A sum of squares for eight Majorana fermions with seven couplings

The γᵢ are Hermitian, with γᵢγⱼ + γⱼγᵢ = 2δᵢⱼ, and act on 16 states, of both fermion parities. A string is a Hermitian product such as iγ₁γ₂, and squares to 1. Enclose the lowest eigenvalue E₀ of
  (a) H = iγ₅γ₇ + γ₁γ₂γ₃γ₇ + γ₁γ₃γ₄γ₈ + γ₁γ₅γ₆γ₈ − γ₂γ₃γ₄γ₅ − γ₂γ₃γ₆γ₇ + γ₄γ₅γ₇γ₈
  (b) H = −2iγ₅γ₇ − γ₁γ₂γ₃γ₇ + 2γ₁γ₃γ₄γ₈ + γ₁γ₅γ₆γ₈ + 2γ₂γ₃γ₄γ₅ − 3γ₂γ₃γ₆γ₇ − 3γ₄γ₅γ₇γ₈

Bounds are rounded outwards (lower ones down, upper ones up). Unless stated otherwise, percentages come from the rounded numbers as printed.

(a) Giving each term its own lowest eigenvalue, E₀ ≥ −7. The aim is to write the energy as a constant plus squares A†A, whose means cannot be negative. Take
  A₁ = 12γ₂γ₃γ₄γ₅ − 2γ₂γ₃γ₆γ₇ + γ₄γ₅γ₆γ₇ − 10γ₁γ₂γ₅γ₈
    A₁² = 249 + 48γ₄γ₅γ₆γ₇ − 24γ₂γ₃γ₆γ₇ + 240γ₁γ₃γ₄γ₈ + 4γ₂γ₃γ₄γ₅
  A₂ = 2 + 3γ₁γ₂γ₃γ₇ + 8γ₂γ₃γ₄γ₅ − 3γ₁γ₄γ₅γ₇ + 2γ₄γ₅γ₆γ₇ − 8γ₂γ₃γ₇γ₈
    A₂² = 154 + 60γ₁γ₂γ₃γ₇ + 50γ₂γ₃γ₄γ₅ − 60γ₁γ₄γ₅γ₇ + 8γ₄γ₅γ₆γ₇ − 32γ₂γ₃γ₇γ₈ − 32γ₂γ₃γ₆γ₇ + 128γ₄γ₅γ₇γ₈
  A₃ = 2 + 3iγ₅γ₇ + 3γ₁γ₅γ₆γ₈ − 8γ₄γ₅γ₇γ₈ + 3iγ₄γ₈ − 3γ₁γ₄γ₆γ₇ − 7γ₂γ₃γ₇γ₈
    A₃² = 153 + 60iγ₅γ₇ + 60γ₁γ₅γ₆γ₈ − 68γ₄γ₅γ₇γ₈ + 60iγ₄γ₈ − 60γ₁γ₄γ₆γ₇ − 28γ₂γ₃γ₇γ₈ − 112γ₂γ₃γ₄γ₅
  A₄ = 1 − 3γ₂γ₃γ₆γ₇ + γ₁γ₆ − iγ₂γ₃γ₅γ₆ − γ₄γ₅γ₆γ₇ − γ₂γ₃γ₄γ₅γ₆γ₈ + γ₁γ₂γ₃γ₅γ₇γ₈
    A₄†A₄ = 15 − 6γ₂γ₃γ₆γ₇ − 2γ₄γ₅γ₆γ₇ + 6γ₁γ₂γ₃γ₇ + 6iγ₅γ₇ − 6γ₂γ₃γ₄γ₅ + 6γ₄γ₅γ₇γ₈ + 6γ₁γ₅γ₆γ₈ + 2γ₁γ₄γ₅γ₇ − 2iγ₄γ₈ + 2γ₂γ₃γ₇γ₈ + 2γ₁γ₄γ₆γ₇
Let W = A₁² + A₂² + A₃² + 30A₄†A₄, and compare it with the energy term by term:
operator | coefficient in W | in 240H
iγ₅γ₇ | 60 + 30·6 = 240 | 240
γ₁γ₂γ₃γ₇ | 60 + 30·6 = 240 | 240
γ₁γ₃γ₄γ₈ | 240 | 240
γ₁γ₅γ₆γ₈ | 60 + 30·6 = 240 | 240
γ₂γ₃γ₄γ₅ | 4 + 50 − 112 + 30·(−6) = −238 | −240
γ₂γ₃γ₆γ₇ | −24 − 32 + 30·(−6) = −236 | −240
γ₄γ₅γ₇γ₈ | 128 − 68 + 30·6 = 240 | 240
γ₄γ₅γ₆γ₇ | 48 + 8 + 30·(−2) = −4 | 0
γ₁γ₄γ₅γ₇ | −60 + 30·2 = 0 | 0
γ₂γ₃γ₇γ₈ | −32 − 28 + 30·2 = 0 | 0
iγ₄γ₈ | 60 + 30·(−2) = 0 | 0
γ₁γ₄γ₆γ₇ | −60 + 30·2 = 0 | 0
1 | 249 + 154 + 153 + 30·15 = 1006 | 0
So 240H = W − 1006 − 2γ₂γ₃γ₄γ₅ − 4γ₂γ₃γ₆γ₇ + 4γ₄γ₅γ₆γ₇. As ⟨W⟩ ≥ 0 and no string's mean exceeds 1 in size, E₀ ≥ (−1006 − 2 − 4 − 4)/240 = −127/30 ≥ −4.2334.

For an upper bound, start from the uniform mixture with iγ₁γ₃ = iγ₅γ₇ = iγ₄γ₈ = −1. With c = cos θ and s = sin θ, U = exp(iθG/2) has U†PU = cP + i·sPG if P anticommutes with G. Apply U in turn for
  G = γ₂γ₃γ₄γ₇, c₁ = 21/29, s₁ = −20/29
  G = γ₁γ₆γ₇γ₈, c₂ = 21/29, s₂ = −20/29
  G = iγ₁γ₂γ₃γ₄γ₅γ₈, c₃ = 15/17, s₃ = −8/17
  G = iγ₁γ₂γ₄γ₆γ₇γ₈, c₄ = 24/25, s₄ = 7/25
Only products of the fixed strings have nonzero means in the starting state, so ⟨iγ₅γ₇⟩ = −c₁c₂c₃c₄ = −31752/71485, ⟨γ₁γ₂γ₃γ₇⟩ = s₃c₄ = −192/425, ⟨γ₁γ₃γ₄γ₈⟩ = −c₄ = −24/25, ⟨γ₁γ₅γ₆γ₈⟩ = c₁s₂c₃c₄ = −6048/14297, ⟨γ₂γ₃γ₄γ₅⟩ = −s₁ = 20/29, ⟨γ₂γ₃γ₆γ₇⟩ = s₄ = 7/25, ⟨γ₄γ₅γ₇γ₈⟩ = −c₃c₄ = −72/85. This gives ⟨H⟩ = −31752/71485 − 192/425 − 24/25 − 6048/14297 − 20/29 − 7/25 − 72/85 ≤ −4.0956.

Hence −4.2334 ≤ E₀ ≤ −4.0956, a gap of 3.4% of the trial energy's depth below the spectrum's mean (at 0). Numerically (uncertified) E₀ ≈ −4.1560, so the lower bound has 56% of the slack. Of the unrounded lower bound's slack in the ground state, in shares rounded to add up, the squares in turn hold 21%, 15%, 7%, 23%, and the leftover terms 34%.

(b) Term by term, E₀ ≥ −14. Take
  A₁ = 3 − 5γ₄γ₅γ₇γ₈ − 2iγ₄γ₈ − γ₁γ₄γ₆γ₇ − γ₁γ₂γ₃γ₄γ₅γ₈ − 2γ₂γ₃γ₄γ₅γ₆γ₈
    A₁†A₁ = 44 − 30γ₄γ₅γ₇γ₈ − 12iγ₄γ₈ − 6γ₁γ₄γ₆γ₇ − 20iγ₅γ₇ + 10γ₁γ₅γ₆γ₈ − 10γ₁γ₂γ₃γ₇ − 20γ₂γ₃γ₆γ₇
  A₂ = 4iγ₅γ₇ − 2γ₁γ₅γ₆γ₈ − 3γ₄γ₅γ₇γ₈ − 4iγ₂γ₃γ₄γ₇ + 2γ₁γ₂γ₃γ₄γ₆γ₈
    A₂†A₂ = 49 + 24iγ₄γ₈ + 40γ₂γ₃γ₄γ₅ + 12γ₁γ₄γ₆γ₇
  A₃ = 2 + 2γ₁γ₃γ₄γ₈ − γ₂γ₃γ₆γ₇
    A₃² = 9 + 8γ₁γ₃γ₄γ₈ − 4γ₂γ₃γ₆γ₇
Let W = 2A₁†A₁ + A₂†A₂ + 5A₃²:
operator | in W | in 20H
iγ₅γ₇ | 2·(−20) = −40 | −40
γ₁γ₂γ₃γ₇ | 2·(−10) = −20 | −20
γ₁γ₃γ₄γ₈ | 5·8 = 40 | 40
γ₁γ₅γ₆γ₈ | 2·10 = 20 | 20
γ₂γ₃γ₄γ₅ | 40 | 40
γ₂γ₃γ₆γ₇ | 2·(−20) + 5·(−4) = −60 | −60
γ₄γ₅γ₇γ₈ | 2·(−30) = −60 | −60
iγ₄γ₈ | 2·(−12) + 24 = 0 | 0
γ₁γ₄γ₆γ₇ | 2·(−6) + 12 = 0 | 0
1 | 2·44 + 49 + 5·9 = 182 | 0
So 20H = W − 182. As ⟨W⟩ ≥ 0, E₀ ≥ −91/10 = −9.1.

For an upper bound, start from the uniform mixture with iγ₁γ₃ = iγ₄γ₈ = −1, iγ₅γ₇ = 1. Apply U in turn for
  G = γ₂γ₃γ₄γ₇, c₁ = 21/29, s₁ = −20/29
  G = iγ₂γ₃γ₄γ₅γ₆γ₈, c₂ = 12/13, s₂ = −5/13
  G = γ₁γ₆γ₇γ₈, c₃ = 15/17, s₃ = 8/17
  G = iγ₁γ₂γ₃γ₄γ₅γ₈, c₄ = 40/41, s₄ = −9/41
Then ⟨iγ₅γ₇⟩ = c₁c₂c₃c₄ = 151200/262769, ⟨γ₁γ₂γ₃γ₇⟩ = −c₂s₄ = 108/533, ⟨γ₁γ₃γ₄γ₈⟩ = −c₂ = −12/13, ⟨γ₁γ₅γ₆γ₈⟩ = −c₁c₂s₃c₄ = −80640/262769, ⟨γ₂γ₃γ₄γ₅⟩ = s₁ = −20/29, ⟨γ₂γ₃γ₆γ₇⟩ = −s₂ = 5/13, ⟨γ₄γ₅γ₇γ₈⟩ = c₂c₄ = 480/533. This gives ⟨H⟩ = −2·(151200/262769) − 108/533 + 2·(−12/13) − 80640/262769 + 2·(−20/29) − 3·(5/13) − 3·(480/533) ≤ −8.7413.

Hence −9.1 ≤ E₀ ≤ −8.7413, a gap of 4.1% of the trial energy's depth below the spectrum's mean (at 0). Numerically E₀ ≈ −8.7866, so the lower bound has 87% of the slack. The squares hold 64%, 28%, 8%.